Weighted cluster bounds for the attractive Hubbard model on the anisotropic triangular lattice at n = 1/5

Spin-½ electrons move on an infinite two-dimensional lattice. The bond vectors, in the lattice basis, are of two types:
  α (sides): (1,0), (0,1), with t = 1
  β (one diagonal): (1,1), with t = 0.5
Each site has six bonds.

  H = −Σ_bonds t T_ij + Σ_sites U d_i,

with T_ij = Σ_σ (c†_iσ c_jσ + h.c.), n_i = n_i↑ + n_i↓ and d_i = n_i↑ n_i↓. Here U = −1. There are n = 1/5 electrons per site, and e is the ground-state energy per site. How well do clusters of 2 to 8 sites, and stars, bound e from below?

Bounds are rounded outwards (lower ones down, upper ones up), and levels are rounded down unless marked “about”; a tiny safety margin can shift even round values. Unless stated otherwise, gaps and percentages come from the printed numbers.

Single bonds. Sharing each site's terms equally among its bonds writes H − μ Σ n_i, with μ = −6.3, as a sum of two-site operators h.
  α, 2 per cell: h = −T_12 − (1/6)(d_1 + d_2) + 1.05(n_1 + n_2). Its covalent and even ionic singlets form [[2.1, −2], [−2, 29/15]]. With N = 0 to 4 electrons the lowest levels are 0, 0.05, 121/60 − (1/12)√577 ≥ 0.0149, 119/60 and 58/15.
  β, 1 per cell: h = −0.5 T_12 − (1/6)(d_1 + d_2) + 1.05(n_1 + n_2). Its covalent and even ionic singlets form [[2.1, −1], [−1, 29/15]]. The levels are 0, 0.55, 121/60 − (1/12)√145 ≥ 1.0132, 149/60 and 58/15.
A cell has ⟨Σ n_i⟩ = 0.2, so e ≥ 2 × (0) + 0 − 6.3 × 0.2 = −1.2600.

Stars. Give each site its own terms, with μ = −3, and half of each of its bonds. Its neighbours then enter through a single orbital 2, with hopping ½√(Σt²).
  Σt² = 4 × 1² + 2 × 0.5², so h = −√1.125 T_12 − d_1 + 3 n_1, with lowest levels 0, 1.5 − 0.75√6 ≥ −0.3372, −0.6843, 4 − 0.25√34 ≥ 2.5422 and 5 for N = 0 to 4.
So e ≥ −0.6843 − 3 × 0.2 = −1.2843.

Upper bounds come from trial states. Uncorrelated sites, filled at random so as to minimize just the on-site terms, have energy −0.1. A Hartree–Fock state with no appreciable local spins and about equal densities on all sites gives e ≤ −0.8425. Separate strips holding 5/6 of the bonds, in matrix-product states of bond dimension 50, give e ≤ −0.7732. A gap is the distance from a lower bound to −0.8425, relative to the energy −0.1 + 0.8425 = 0.7425 gained over the uncorrelated sites.

Anderson's clusters. Averaging a ground state over the lattice's symmetries keeps its energy and gives equivalent terms equal means. So if a cluster operator h has the same total coefficient, for each type of term, as one cell of H − μ Σ n_i, then e − 0.2μ = ⟨h⟩, which is at least the lowest level λ of h over all sectors of particle number and Sᶻ. Each bound has its own best μ, and a cluster's means refer to a mixture of the lowest states of h with the right density. The table gives the lower bound on e when each total is shared equally, and when the shares are optimized. Sites are named by position, so 10 is the site at (1,0).
row | sites | shape | bonds | largest sector | equal weights | optimized | gap | seconds
(a) | 00 01 11 | triangle | 2α 1β | 9 | −1.0476 | −1.0349 | 26% | <0.1
(b) | 00 01 10 11 | two triangles | 4α 1β | 36 | −1.0526 | −1.0265 | 25% | <0.1
(c) | 00 01 02 11 12 | three triangles | 5α 2β | 100 | −1.0725 | −1.0214 | 24% | 0.2
(d) | 00 01 02 10 11 12 | four triangles | 7α 2β | 400 | −1.0770 | −1.0180 | 24% | 0.3
(e) | 00 01 10 11 12 21 | four triangles | 6α 3β | 400 | −1.1215 | −1.0179 | 24% | 0.3
(f) | 00 01 10 11 12 21 22 | six triangles | 8α 4β | 1225 | −1.0839 | −1.0155 | 23% | 0.7
(g) | 00 01 02 10 11 12 21 22 | seven triangles | 10α 4β | 4900 | −1.0913 | −1.0136 | 23% | 7
With equal weights (b), (c), (d), (e), (f) and (g) each lose to some smaller cluster. Optimized, (a) with 3 sites beats every equal-weight row.

Number the sites as listed, from 1. Row (a) has bonds α 12 23, β 13. Its optimized weights, at μ = −5.174, round to
  h = −2(T_12 + T_23)/2 − 0.5 T_13 − 0.53(d_1 + d_3)/2 − 0.47 d_2 + 3.07(n_1 + n_3)/2 + 2.104 n_2.
With 0, 1, 2, … electrons the lowest levels are about 0.000, 0.06, −0.0002, 1.95, 3.76, 6.67, 9.35. The proved minimum gives e ≥ −0.0002 − 5.174 × 0.2 = −1.0350. A separate certificate, not shown, has less rounded coefficients, and its own minimum over all particle numbers gives −1.0349.

Row (c) has bonds α 12 23 24 35 45, β 14 25. Its optimized weights, at μ = −5.11, round to
  h = −0.51 T_12 − 0.73 T_23 − 0.52 T_24 − 0.23 T_35 − 0.01 T_45 + 0.22 T_14 − 0.72 T_25 − 0.01 d_1 − 0.6 d_2 − 0.19 d_3 − 0.01 d_4 − 0.19 d_5 + 0.28 n_1 + 2.58 n_2 + 0.97 n_3 + 0.3 n_4 + 0.98 n_5.
The levels are about 0.000, 0.021, 0.001, 0.07, 0.13, 0.72, 1.28, 2.41, 3.44, 6.51, 9.22. The proved minimum gives e ≥ −0.0001 − 5.11 × 0.2 = −1.0221. A separate certificate with less rounded coefficients gives −1.0214.

Row (d) has bonds α 12 14 23 25 36 45 56, β 15 26. Its optimized weights, at μ = −5.09, round to
  h = −0.68(T_12 + T_56)/2 − 0.08(T_14 + T_36)/2 − 0.62(T_23 + T_45)/2 − 0.62 T_25 − 0.5(T_15 + T_26)/2 − 0.24(d_1 + d_6)/2 − 0.68(d_2 + d_5)/2 − 0.08(d_3 + d_4)/2 + 1.27(n_1 + n_6)/2 + 3.13(n_2 + n_5)/2 + 0.69(n_3 + n_4)/2.
The levels are about 0.000, 0.015, 0.00007, 0.28, 0.55, 0.99, 1.41, 2.00, 2.53, 3.90, 5.19, 7.27, 9.18. The proved minimum gives e ≥ −0.0001 − 5.09 × 0.2 = −1.0181. A separate certificate with less rounded coefficients gives −1.0180.

Row (f) has bonds α 12 13 24 34 45 46 57 67, β 14 25 36 47. In its certificate, at μ = −5.08, h is the sum over rows of the coefficient times the average of the operators.
operators | equal share | mean at equal shares (uncertified) | optimized coefficient, rounded
T_ij on α bonds, total −2:
  T_12, T_13, T_57, T_67 | 1/2 | 0.30 | −0.06
  T_24, T_34, T_45, T_46 | 1/2 | 0.55 | −1.94
T_ij on β bonds, total −0.5:
  T_14, T_47 | 1/2 | 0.50 | −0.57
  T_25, T_36 | 1/2 | 0.33 | 0.07
d_i, total −1:
  d_1, d_7 | 2/7 | 0.01 | −0.1
  d_2, d_3, d_5, d_6 | 4/7 | 0.01 | −0.32
  d_4 | 1/7 | 0.08 | −0.58
n_i, total 5.08:
  n_1, n_7 | 2/7 | 0.14 | 0.63
  n_2, n_3, n_5, n_6 | 4/7 | 0.17 | 1.86
  n_4 | 1/7 | 0.46 | 2.59
The levels are about 0.000, 0.011, 0.001, 0.30, 0.58, 0.93, 1.26, 1.67, 2.04, 2.46, 2.83, 3.28, 3.71, 6.63, 9.16. The proved minimum gives e ≥ −0.0001 − 5.08 × 0.2 = −1.0161. A separate certificate with less rounded coefficients gives −1.0155. Equal weights let ⟨n_4⟩ exceed ⟨n_1⟩ by 0.32, and the optimum brings both to about 0.20.

Reweighting (f) gains 0.0684, or 28% of its gap at equal weights. By the unrounded bounds of separate runs, reweighting only T_ij gives over 99% of that gain, only n_i gives over 99% and only d_i gives 42%. Reweighting all but T_ij gives over 99%, all but n_i gives over 99% and all but d_i gives over 99%.

The gap 0.1730 of (f) splits among the terms of H by the difference of their uncertified means:
term | coefficient per site | mean in the bound | in the best trial state | part of the gap
T_ij on α bonds | −2 | 0.3995 | 0.3371 | 0.125
T_ij on β bonds | −0.5 | 0.3994 | 0.3167 | 0.041
d_i | −1 | 0.0166 | 0.0100 | 0.007

Result: −1.0136 ≤ e ≤ −0.8425, a gap of 23%. The lower bound comes from row (g), by a separate certificate that is not shown.